Bounds on the magnetization curve of the spin-1/2 Heisenberg antiferromagnet on the stacked ruby lattice, J = (1, 1, 1)

Spins 1/2 sit on the infinite stacked ruby lattice (identical layers directly above each other). Its 3D cell has six sites (A1 to A6), and A4(0,1,0) is A4 shifted by (0,1,0) cells. Each cell's 18 bonds form three symmetry classes:
class 1, J₁ = 1: A1–A3, A1–A6, A2–A4, A2–A5, A3–A6, A4–A5 (in a layer, making triangles)
class 2, J₂ = 1: A1–A2, A1–A4(0,1,0), A2–A3(−1,0,0), A3–A5(0,1,0), A4–A6(−1,0,0), A5–A6 (in a layer, making hexagons)
class 3, J₃ = 1: A1–A1(0,0,1), A2–A2(0,0,1), A3–A3(0,0,1), A4–A4(0,0,1), A5–A5(0,0,1), A6–A6(0,0,1) (between layers, making chains)
H = Σ J Sᵢ·Sⱼ − h Σ Sᶻᵢ counts each bond once, with ħ = 1. Bound the ground-state energy per site e at every h ≥ 0, and the field h* at which all spins become polarized.

Decimal bounds and ranges are rounded outwards (lower ends down, upper ends up). Gaps come from the rounded bounds.

Let c₁, c₂, c₃ be the mean of ⟨S·S⟩ over each class, and m that of ⟨Sᶻ⟩. Then e = c₁ + c₂ + c₃ − hm. A piece with total spin T has Tᶻ ≤ T, so any rising line under its levels, plotted against T, is an operator inequality in Tᶻ. Averaged over the piece's symmetry copies, it holds for these means in any state. S₁, S₂, … are a piece's spins as listed, and a sum of spins shares its letter with its quantum number.

The bond A1–A3 has levels −3/4, 1/4 at T = 0, 1, so c₁ ≥ max[−3/4, 2m − 3/4].
The bond A1–A2 likewise gives c₂ ≥ max[−3/4, 2m − 3/4].
The bond A1–A1(0,0,1) likewise gives c₃ ≥ max[−3/4, 2m − 3/4].
(a) On the six-arm star {A1, A2, A3, A6, A1(0,0,1), A1(0,0,−1), A4(0,1,0)}, K = S₂+…+S₇ and T = S₁+K give S₁·K = (1/2)T(T+1) − (1/2)K(K+1) − 3/8. Its lowest level for each T is −1, −3/2, −2, 3/2 at T = 1/2, 3/2, 5/2, 7/2, and Tᶻ averages to 7m. So
  2c₁ + 2c₂ + 2c₃ ≥ max[−2, (49/2)m − 43/4].
(b) On the triangle {A1, A3, A6}, T = S₁+S₂+S₃ gives S₁·S₂ + S₁·S₃ + S₂·S₃ = (1/2)T(T+1) − 9/8. Its lowest level for each T is −3/4, 3/4 at T = 1/2, 3/2, and Tᶻ averages to 3m. So
  3c₁ ≥ max[−3/4, (9/2)m − 3/2].
(c) On the square {A1, A2(0,0,1), A2, A1(0,0,1)} (opposite corners first), K = S₁+S₂, L = S₃+S₄ and T = K+L give K·L = (1/2)T(T+1) − (1/2)L(L+1) − (1/2)K(K+1). Its lowest level for each T is −2, −1, 1 at T = 0, 1, 2, and Tᶻ averages to 4m. So
  2c₂ + 2c₃ ≥ max[−2, 4m − 2, 8m − 3].

Minimizing e under these, with c₁ ≤ 1/4, c₂ ≤ 1/4, c₃ ≤ 1/4 and |m| ≤ 1/2, gives a broken line:
h | optimal c₁, c₂, c₃ | optimal m | e ≥
0 to 2 | −1/4, −1/4, −1/2 | 1/8 | −1 − (1/8)h
2 to 7/2 | −1/4, −1/4, −5/12 | 1/6 | −11/12 − (1/6)h
7/2 to 11/2 | −1/8, −1/4, −1/4 | 1/4 | −5/8 − (1/4)h
above 11/2 | 1/4, 1/4, 1/4 | 1/2 | 3/4 − (1/2)h
As e is concave in h, and its slope is at least −1/2, only the corners need proof, each by a positive combination of the inequalities:
  h = 0: e = (c₁ + c₂ + c₃) ≥ −1
  h = 2: e = c₁ + (c₂ + c₃ − 2m) ≥ −1/4 − 1 = −5/4
  h = 7/2: e = (1/2)(2c₁ − 3m) + (c₂ + c₃ − 2m) ≥ −1/2 − 1 = −3/2
  h = 11/2: e = (c₂ − 2m) + (c₃ − 2m) + (1/2)(2c₁ − 3m) ≥ −3/4 − 3/4 − 1/2 = −2

Trial states give upper bounds. In the cone state the spins have azimuth 0° at A1, 180° at A2, 120° at A3, 300° at A4, 60° at A5, 240° at A6, advancing by 120°, 240° and 180° per cell along the axes, and one polar angle θ. So e ≤ −(5/8) sin²θ + (3/4) cos²θ − (1/2)h cos θ, which is least at cos θ = (2/11)h, up to 1.
State 1 has all spins up: c₁ = 1/4, c₂ = 1/4, c₃ = 1/4 and m = 1/2, so e ≤ 3/4 − (1/2)h.

The pieces are added one at a time below. Gaps are relative to 0.625, the size of the trial energy at h = 0. The last column is what the inequalities allow once e is at most the trial energy, before that is rounded.
h | e ≥ from bonds | with (a) | with (b) | with (c) | e ≤ | gap | m over its saturated value
0 | −2.250 | −1.000 | −1.000 | −1.000 | −0.625 (cone) | 60% | ≤ 0.50
1 | −2.250 | −1.209 | −1.182 | −1.125 | −0.670 (cone) | 73% | ≤ 0.60
2 | −2.250 | −1.417 | −1.364 | −1.250 | −0.806 (cone) | 71% | ≤ 0.69
3 | −2.250 | −1.625 | −1.546 | −1.417 | −1.034 (cone) | 61% | 0.02 to 0.78
4 | −2.250 | −1.834 | −1.728 | −1.625 | −1.352 (cone) | 44% | 0.17 to 0.87
5 | −2.250 | −2.042 | −1.910 | −1.875 | −1.761 (cone) | 18% | 0.34 to 0.96

Above h = 11/2 the lower bound equals the polarized state's energy, so h* ≤ 11/2 = 5.5. The cone is lower than that state up to h = 11/2. So h* = 11/2 exactly.